Two protons and two neutrons in the 0d5/2 shell with a delta force: bounds on the lowest T = 0 level

Two protons and two neutrons occupy one j = 5/2 orbit, a finite basis of 12 states, as in the simplest model of ²⁰Ne on a ¹⁶O core. In MeV,
H = −2 n₀ − 1.09 n₁ − 0.46 n₂ − 0.61 n₃ − 0.19 n₄ − 0.95 n₅,
where n_J counts the pairs of angular momentum J = 0, …, 5 (isospin 1 for even J, 0 for odd). The pair energies are those of an attractive contact force, scaled and rounded. Bound E, the lowest of the 13 levels with isospin T = 0 and any total spin I.

Bounds are rounded outwards (lower ones down, upper ones up). Gaps and percentages come from the printed numbers.

⟨H⟩ depends only on the mean n_J ≥ 0, so minimizing it under any conditions that every state obeys bounds E from below. There are 4·3/2 = 6 pairs, so E ≥ 6·(−2) = −12. Written as a sum over pairs, T² fixes Y = n₀ + n₂ + n₄ at T(T + 1)/2 + 3·4·2/8 = 3. These sum rules give −9.27, at n₀ = 3 and n₁ = 3.

The square of the rank-k multipole operator (k = 1, …, 5) can't be negative. Recoupled into pairs, it is G_k = 4 + 2 Σ R_k(J) n_J ≥ 0, with R_k(J) = −6(−1)^J{5/2 5/2 J; 5/2 5/2 k} (a 6j symbol). The isovector one (k ≥ 1) is G′_k = 12 + 2 (Σ_(J even) − 3 Σ_(J odd)) R_k(J) n_J ≥ 0. The SO(5) quasi-spin Casimir gives n₀ = [(4 − v)(14 − v)/4 + t(t + 1)]/6 at seniority v and reduced isospin t. State counting allows (v, t) = (0, 0), (2, 1) and (4, 0), with n₀ = 7/3, 4/3 and 0, so n₀ ≤ 7/3.

Of these 11 inequalities the minimum violates four. Each step imposes the violated one that raises the bound most.
1. G₃ = 4 − (210 n₀ + 66 n₁ − 87 n₂ − 79 n₃ + 95 n₄ − 25 n₅)/105 is −3.89 there. Imposing G₃ ≥ 0 gives E ≥ −8.15, at n₀ = 28/11, n₂ = 5/11 and n₅ = 3. In its place, n₀ ≤ 7/3 would give −8.25, G₁ (which was −7.3) would give −8.95 and G′₅ (which was −6.9) would give −9.05.
2. G₅ = 4 − (462 n₀ − 330 n₁ + 165 n₂ − 55 n₃ + 11 n₄ − n₅)/231 is −1.40 there. Imposing G₅ ≥ 0 gives E ≥ −7.90, at n₀ = 127/55, n₁ = 27/35, n₂ = 38/55 and n₅ = 78/35. In its place, n₀ ≤ 7/3 would give −7.93 and G′₁ (which was −6.5) would give −8.09.
Now all 11 hold. The linear program's multipliers give a certificate, in which no term after the first is negative in this sector. Using Σ n_J = 6,
H = −3947/500 + (3/50) n₃ + (4267/4500) n₄ + (623/1350) G₃ + (616/3375) G₅ + (523/1500) (Y − 3) ≥ −3947/500.
Leaving out one group at a time, the linear program falls to −8.05 without the odd-rank G_k, and can spare seniority, the G′_k or the even-rank G_k.

Trial states in this sector bound E from above. The one of seniority 0, with n_J ≈ 2.33, 0.43, 0.24, 1.00, 0.43, 1.57, gives E ≤ −7.42. The best T = 0 vector in 29 determinants (10 ms), with n_J ≈ 2.26, 0.62, 0.52, 0.56, 0.22, 1.82, gives E ≤ −7.554. The best vector's excess of 0.346 MeV over −7.90 comes from the certificate's terms (multiplier times value in the unrounded state), led by (4267/4500)·0.218 for n₄ (60%), (623/1350)·0.169 for G₃ (23%), (3/50)·0.562 for n₃ (10%) and (616/3375)·0.118 for G₅ (6%). The other 1% is rounding.

For O of the form a†a†a† (T1) or a†a†a (T2), the three-body terms of O†O + OO† ≥ 0 cancel, which leaves 25 matrix conditions on the n_J, of size ≤ 6. Step 2 violates nine, above all T2 at rank 1/2 and isospin 1/2. That one implies −83 n₀ − 93 n₁ + 182 n₂ + 234 n₃ − 54 n₄ + 29 n₅ ≥ 0, where step 2 has −73, and this cut alone gives −7.75. With all 25, a minimum (uncertified) has n_J ≈ 2.25, 0.65, 0.56, 0.50, 0.19, 1.85.
conditions | E ≥ | gap | time
sum rules | −9.27 | 45% | <1 ms
linear program | −7.90 | 9.1% | 1 ms
+ T1 | −7.90 | 9.1% | 20 ms
+ T2 | −7.569 | 0.40% | 40 ms
Gaps to the upper bound are shares of the 3.782 MeV of binding below −3.772, the mean energy of all T = 0 states. So −7.569 ≤ E ≤ −7.554 MeV, with the lower bound from the T2 row, whose own certificate isn't printed.

At fixed I, Σ J(J + 1) n_J is fixed too, and each spin gets its own two lower bounds and upper bound.
I | levels | linear program | + T1, T2 | E ≤
0 | 2 | −7.89 | −7.57 | −7.55
2 | 3 | −6.41 | −6.37 | −6.18
3 | 1 | −4.36 | −4.20 | −3.41
4 | 3 | −6.27 | −6.12 | −5.55
5 | 1 | −4.21 | −3.98 | −3.41
6 | 2 | −4.02 | −3.78 | −3.67
8 | 1 | −3.55 | −3.27 | −3.26
The lowest T = 0 level lies at or below −7.55. Run on all 7 possible spins, the linear program proves that it has I = 0, the least bound among the rest being −6.41 at I = 2.